Charge transfer with four strictly correlated electrons on 9 sites of a triangular lattice

A finite lattice model has four electrons, at most one per site. Along two unit vectors at 60°, the sites are A (0,0), B (1,0), C (5,0), D (3,1), E (4,1), F (5,1), G (3,2), H (4,2), J (3,3):

  A B       C
         D E F
          G H
           J

The Coulomb pair energy 120/r is rounded to w = 120, 69, 60, 45, 35, 33, 30, 28, 26, 24, 23, 23, 22 at squared distances r² = 1, 3, 4, 7, 12, 13, 16, 19, 21, 25, 27, 28, 31. For 0 ≤ x ≤ 0.6 the mean occupations are ρ = A 0.1, B 0.1 + x, C 0.3, D 0.6, E 0.6, F 0.2 + x, G 1 − x, H 0.5, J 0.6 − x. A plan is a mixture of configurations (lists of occupied sites) with these means, and V(x) is the least mean repulsion of any plan.

The pair energies are
    B  C  D   E   F   G   H   J
A 120 24 33  26  22  28  23  23
B     30 45  33  26  35  28  28
C        69 120 120  60  69  45
D           120  60 120  69  60
E               120 120 120  69
F                    69 120  60
G                       120 120
H                           120

Lower bounds. For a potential u on the sites, let c be the least of repulsion minus summed u over the 126 configurations. Averaging over a plan gives V(x) ≥ c + Σ u_i ρ_i(x), a line of slope u_B + u_F − u_G − u_J. Each u below is optimal at the stated x, and a configuration that attains c is in brackets.
1. At x = 0, u = (0, 19, 139, 223, 292, 172, 334, 283, 232) has c = 437 − 909 = −472 (AEGH) and Σuρ = 1001.7 − 375x, so V ≥ 529.7 − 375x.
2. At x = 0.6, u = (0, 23, 182, 216, 280, 220, 215, 224, 108) has c = 287 − 622 = −335 (ACDH) and Σuρ = 790.3 − 80x, so V ≥ 455.3 − 80x.
3. Lines 1 and 2 cross at x ≈ 0.25, where u = (0, 19, 122, 184, 236, 158, 236, 211, 157) has c = 331 − 577 = −246 (ADEJ) and Σuρ = 757.8 − 216x, so V ≥ 511.8 − 216x.
4. Lines 1 and 3 cross at x ≈ 0.11, where u = (0, 19, 139, 223, 292, 172, 292, 225, 174) has c = 437 − 809 = −372 (AEGH) and Σuρ = 895.9 − 275x, so V ≥ 523.9 − 275x.
5. Lines 2 and 3 cross at x ≈ 0.42, where u = (0, 23, 174, 188, 278, 212, 220, 255, 141) has c = 287 − 617 = −330 (ACDH) and Σuρ = 808.6 − 126x, so V ≥ 478.6 − 126x.
6. Lines 1 and 4 cross at x ≈ 0.06, where u = (0, 19, 139, 223, 292, 172, 292, 241, 190) has c = 437 − 825 = −388 (AEGH) and Σuρ = 913.5 − 291x, so V ≥ 525.5 − 291x.
7. Lines 3 and 4 cross at x ≈ 0.21, where u = (0, 19, 125, 184, 239, 158, 239, 211, 160) has c = 331 − 583 = −252 (ADEJ) and Σuρ = 765.3 − 222x, so V ≥ 513.3 − 222x.
8. Lines 3 and 5 cross at x ≈ 0.37, where u = (0, 23, 122, 188, 236, 170, 230, 223, 151) has c = 391 − 647 = −256 (ADEH) and Σuρ = 759.4 − 188x, so V ≥ 503.4 − 188x.
9. Lines 2 and 5 cross at x ≈ 0.51, where u = (0, 23, 177, 221, 280, 215, 220, 224, 108) has c = 287 − 622 = −335 (ACDH) and Σuρ = 795.8 − 90x, so V ≥ 460.8 − 90x.
10. Lines 5 and 9 cross at x ≈ 0.49, where u = (0, 23, 176, 190, 280, 214, 220, 255, 139) has c = 287 − 621 = −334 (ACDH) and Σuρ = 810.8 − 122x, so V ≥ 476.8 − 122x.

Upper bounds. At both ends, and wherever the highest line changes, a plan attains it:
x = 0: 0.3 CDGH + 0.2 DEGJ + 0.1 AEGH + 0.1 BEGJ + 0.1 DFGJ + 0.1 EFGJ + 0.1 EGHJ costs 0.3·507 + 0.2·609 + 0.1·437 + 0.1·405 + 0.1·489 + 0.1·558 + 0.1·669 = 529.7.
Lines 1 and 6, x = 4.2/84 = 0.05: 0.3 CDGH + 0.15 DEGJ + 0.15 EFGJ + 0.1 AEGH + 0.1 BEGJ + 0.1 DFGJ + 0.05 BEGH + 0.05 DEHJ costs 0.3·507 + 0.15·609 + 0.15·558 + 0.1·437 + 0.1·405 + 0.1·489 + 0.05·456 + 0.05·558 = 510.95.
Lines 6 and 4, x = 1.6/16 = 0.1: 0.3 CDGH + 0.1 AEGH + 0.1 BEGH + 0.1 BEGJ + 0.1 DEFJ + 0.1 DEGJ + 0.1 DFGJ + 0.1 EFGJ costs 0.3·507 + 0.1·437 + 0.1·456 + 0.1·405 + 0.1·489 + 0.1·609 + 0.1·489 + 0.1·558 = 496.4.
Lines 4 and 7, x = 10.6/53 = 0.2: 0.3 CDGH + 0.2 DEFJ + 0.1 AEGH + 0.1 BEFG + 0.1 BEGH + 0.1 BEGJ + 0.1 DFGJ costs 0.3·507 + 0.2·489 + 0.1·437 + 0.1·403 + 0.1·456 + 0.1·405 + 0.1·489 = 468.9.
Lines 7 and 3, x = 1.5/6 = 0.25: 0.25 CDGH + 0.2 DEFJ + 0.15 BEFG + 0.15 BEGH + 0.1 DFGJ + 0.05 ADEJ + 0.05 AEGH + 0.05 BCGH costs 0.25·507 + 0.2·489 + 0.15·403 + 0.15·456 + 0.1·489 + 0.05·331 + 0.05·437 + 0.05·342 = 457.8.
Lines 3 and 8, x = 8.4/28 = 0.3: 0.3 DEFJ + 0.2 BEGH + 0.2 CDGH + 0.1 ADFG + 0.1 BCGH + 0.1 BEFG costs 0.3·489 + 0.2·456 + 0.2·507 + 0.1·332 + 0.1·342 + 0.1·403 = 447.
Lines 8 and 5, x = 24.8/62 = 0.4: 0.3 BEFG + 0.2 CDGH + 0.2 DEFJ + 0.1 ADEH + 0.1 BCGH + 0.1 BDFH costs 0.3·403 + 0.2·507 + 0.2·489 + 0.1·391 + 0.1·342 + 0.1·348 = 428.2.
Lines 5 and 10, x = 1.8/4 = 0.45: 0.35 BEFG + 0.2 CDGH + 0.15 BDFH + 0.15 DEFJ + 0.05 ACDH + 0.05 ADEH + 0.05 BCEH costs 0.35·403 + 0.2·507 + 0.15·348 + 0.15·489 + 0.05·287 + 0.05·391 + 0.05·400 = 421.9.
Lines 10 and 9, x = 16/32 = 0.5: 0.4 BEFG + 0.2 BDFH + 0.1 ACDH + 0.1 CDEH + 0.1 CDGH + 0.1 DEFJ costs 0.4·403 + 0.2·348 + 0.1·287 + 0.1·567 + 0.1·507 + 0.1·489 = 415.8.
Lines 9 and 2, x = 5.5/10 = 0.55: 0.4 BEFG + 0.25 BDFH + 0.15 CDEH + 0.1 ACDH + 0.05 CDFG + 0.05 DEFJ costs 0.4·403 + 0.25·348 + 0.15·567 + 0.1·287 + 0.05·498 + 0.05·489 = 411.3.
x = 0.6: 0.4 BEFG + 0.2 BDFH + 0.1 ADEF + 0.1 BCDH + 0.1 CDEH + 0.1 CDFH costs 0.4·403 + 0.2·348 + 0.1·381 + 0.1·310 + 0.1·567 + 0.1·507 = 407.3.
Mixing neighbouring plans attains it in between, so V is exact throughout. Its greatest sag below its end-to-end chord is 21.5, and relative to that the largest gap was 103% with 2 lines, 25% with 3, 19% with 4, 9.0% with 5 to 7, 2.0% with 8 and 0.83% with 9.

At a kink two potentials are optimal, so their difference stops a combination of counts n from fluctuating:
x | slope | in every optimal plan
0.05 | −375 → −291 | n(GHJ) = 2
0.1 | −291 → −275 | n(HJ) = 1
0.2 | −275 → −222 | 14n(AB) − 25n(D) − 39n(EG) = −64, and also n(ABD) = 1
0.25 | −222 → −216 | n(CEGJ) = 2
0.3 | −216 → −188 | 6n(FH) + 2n(BD) − 3n(GJ) = 5, and also n(BD) = 1
0.4 | −188 → −126 | 26n(C) + 21n(EF) + 16n(H) − 5n(GJ) = 37, and also n(ACF) = 1
0.45 | −126 → −122 | n(CDEF) − n(J) = 2
0.5 | −122 → −90 | 31n(D) + n(CF) − 31n(HJ) = 1, and also n(CF) = 1
0.55 | −90 → −80 | n(CF) − n(DG) = 0
For any bias b between −375 and −291, V(x) − bx is least at x = 0.05.